Exactly solvable pieces for the spin-1 Heisenberg model on the maple-leaf lattice, J = (−1, 1/4, 1/4)

Spins 1 sit on the infinite maple-leaf lattice (3⁴.6). Its 2D cell has six sites (A1 to A6), and A4(0,−1) is A4 shifted by (0,−1) cells. Each cell's 15 bonds form three symmetry classes:
class 1, J₁ = −1: A1–A2, A1–A5, A2–A5, A3–A4, A3–A6, A4–A6 (making triangles)
class 2, J₂ = 1/4: A1–A4(0,−1), A2–A6, A3–A5(−1,0) (making dimers)
class 3, J₃ = 1/4: A1–A3(1,0), A1–A6(0,−1), A2–A3, A2–A4(0,−1), A4–A5(−1,0), A5–A6 (making hexagons)
H = Σ J Sᵢ·Sⱼ counts each bond once, with ħ = 1. Bound the ground-state energy per site, e.

Decimal bounds are rounded outwards (lower ones down, upper ones up). Gaps and percentages come from the printed numbers.

Let cₖ be the mean of ⟨S·S⟩ over class k. The classes have 1, 1/2 and 1 bonds per site, so e = −c₁ + (1/8)c₂ + (1/4)c₃. An operator inequality on a small piece, averaged over its symmetry copies, constrains c₁, c₂ and c₃ in any state. Minimizing e under such constraints gives a lower bound. A piece's sites are numbered as listed, and a sum of spins shares its letter with its quantum number.

Single bonds allow −2 ≤ c₁, c₂, c₃ ≤ 1, so e ≥ −7/4, with the optimum c = (1, −2, −2).

Stars.
(a) On the three-arm star {A1, A3(1,0), A4(0,−1), A6(0,−1)}, K = S₂+S₃+S₄ and T = S₁+K give S₁·K = (1/2)T(T+1) − (1/2)K(K+1) − 1, with minimum −4 at (K, T) = (3, 2) (next −3 at (2, 1), then −2 at (1, 0)). Its bonds 1–3 (class 2) and 1–2, 1–4 (class 3) give c₂ + 2c₃ ≥ −4, which the last optimum's −6 violates.
By c₁ ≤ 1 and (a), e = (−c₁) + (1/8)(c₂ + 2c₃) ≥ −1 − 1/2 = −3/2, now at c = (1, −2, −1).

Simplices gain nothing, as c = (1, −2, −1) still satisfies both inequalities kept for these pieces: c₁ + c₂ + c₃ ≥ −3, from equal weights on the triangle {A1, A5, A3(1,0)}; and 3c₁ ≥ −3, from equal weights on the triangle {A1, A2, A5}.

Complete multipartite pieces gain nothing, as c = (1, −2, −1) still satisfies both inequalities kept for these pieces: 2c₁ + c₂ + c₃ ≥ −6, from equal weights on the square {A1, A2, A5, A4(0,−1)} (opposite corners first); and 2c₁ + 2c₃ ≥ −6, from equal weights on the square {A1, A4(1,0), A5, A3(1,0)} (opposite corners first).

Pieces with weighted inner bonds.
(b) On the tailed triangle {A1, A3(1,0), A4(0,−1), A6(0,−1)}, K = S₃+S₄, L = S₂+K and T = S₁+L give 2S₁·L + S₃·S₄ = T(T+1) − L(L+1) + (1/2)K(K+1) − 4, with minimum −7 at (K, L, T) = (1, 2, 1) and (2, 3, 2) (next −6 at (0, 1, 0)). Its bonds 3–4 (class 1), 1–3 (class 2) and 1–2, 1–4 (class 3), counted with their weights, give c₁ + 2c₂ + 4c₃ ≥ −7, which the last optimum's −7 just meets.
They gain nothing, as c = (1, −2, −1) still satisfies all 114 inequalities kept for these pieces. The others aren't listed here.

Trial states give upper bounds.
Put A3, A4 and A6 down and A1, A2 and A5 up in every cell. Then 0 of 6, 3 of 3 and 6 of 6 bonds are antiparallel, so c = (1, −1, −1) and e ≤ −11/8 = −1.375.
On each antiparallel bond, with i up and j down, now apply exp(−2iθ SˣᵢSʸⱼ), and write s = sin θ, u = cos θ. These gates commute, and a partner of spin S shortens a site's mean spin by u^(2S). Summing 2S over a site's partners gives m = 6. With g = uᵐ⁻¹, a gated bond's ⟨S·S⟩ is multiplied by gᵢgⱼ + s(gᵢ + gⱼ), and any other's by u^(2S) for each partner that its ends don't share:
  c₁ = u⁸
  c₂ = −u¹⁰ − 2su⁵
  c₃ = −u¹⁰ − 2su⁵
At s = 0.06, c ≈ (0.98568, −1.10105, −1.10105) and e ≤ −1.3985.
Or isolate the triangles {A1, A2, A5} and {A3, A4, A6}, repeated in every cell. Rotation-averaged ground states make all other bonds vanish. On {A1, A2, A5}, T = S₁+S₂+S₃ gives −(S₁·S₂ + S₁·S₃ + S₂·S₃) = −(1/2)T(T+1) + 3, with minimum −3 at T = 3. So e ≤ (−2 × 3)/6 = −1.

Each row keeps the pieces above it, except in the last column. Gaps run from the exact fractions above to the −1.3985 of the gated state, relative to its magnitude.
pieces added | inequalities kept for these pieces (the strongest for each left side) | e ≥ | gap | e ≥ from these and single bonds
single bonds | 6 | −1.7500 | 25% | −1.7500
stars | 13 | −1.5000 | 7.3% | −1.5000
simplices | 2 | −1.5000 | 7.3% | −1.7500
complete multipartite pieces | 2 | −1.5000 | 7.3% | −1.7500
pieces with weighted inner bonds | 114 | −1.5000 | 7.3% | −1.5000
The last column also rests on:
  for pieces with weighted inner bonds, e = (17/16)(−c₁) + (1/16)(c₁ + 2c₂ + 4c₃) ≥ −17/16 − 7/16 = −3/2
Of the inequalities kept in all rows together, 125 aren't printed above, as no bound in the table needs them.

So −1.5000 ≤ e ≤ −1.3985. The gated state leaves slack 0.0143 in c₁ ≤ 1 and 0.6969 in (a). Multiplied by 1 and 1/8, that is 14% and 86% of the gap of 0.1015. With e ≤ −1.3985, single bonds and the lettered inequalities force c₁ ≥ 0.904; c₂ ≤ 0.812; c₃ ≤ −0.594.

Varying J₂ alone also uses:
  2c₃ ≥ −3, from equal weights on the two-arm star {A1, A3(1,0), A6(0,−1)}
The bound is then a broken line:
J₂ | optimal c | e ≥
0 to 1/4 | (1, −1, −3/2) | −11/8 − (1/2)J₂
1/4 to 2 | (1, −2, −1) | −5/4 − J₂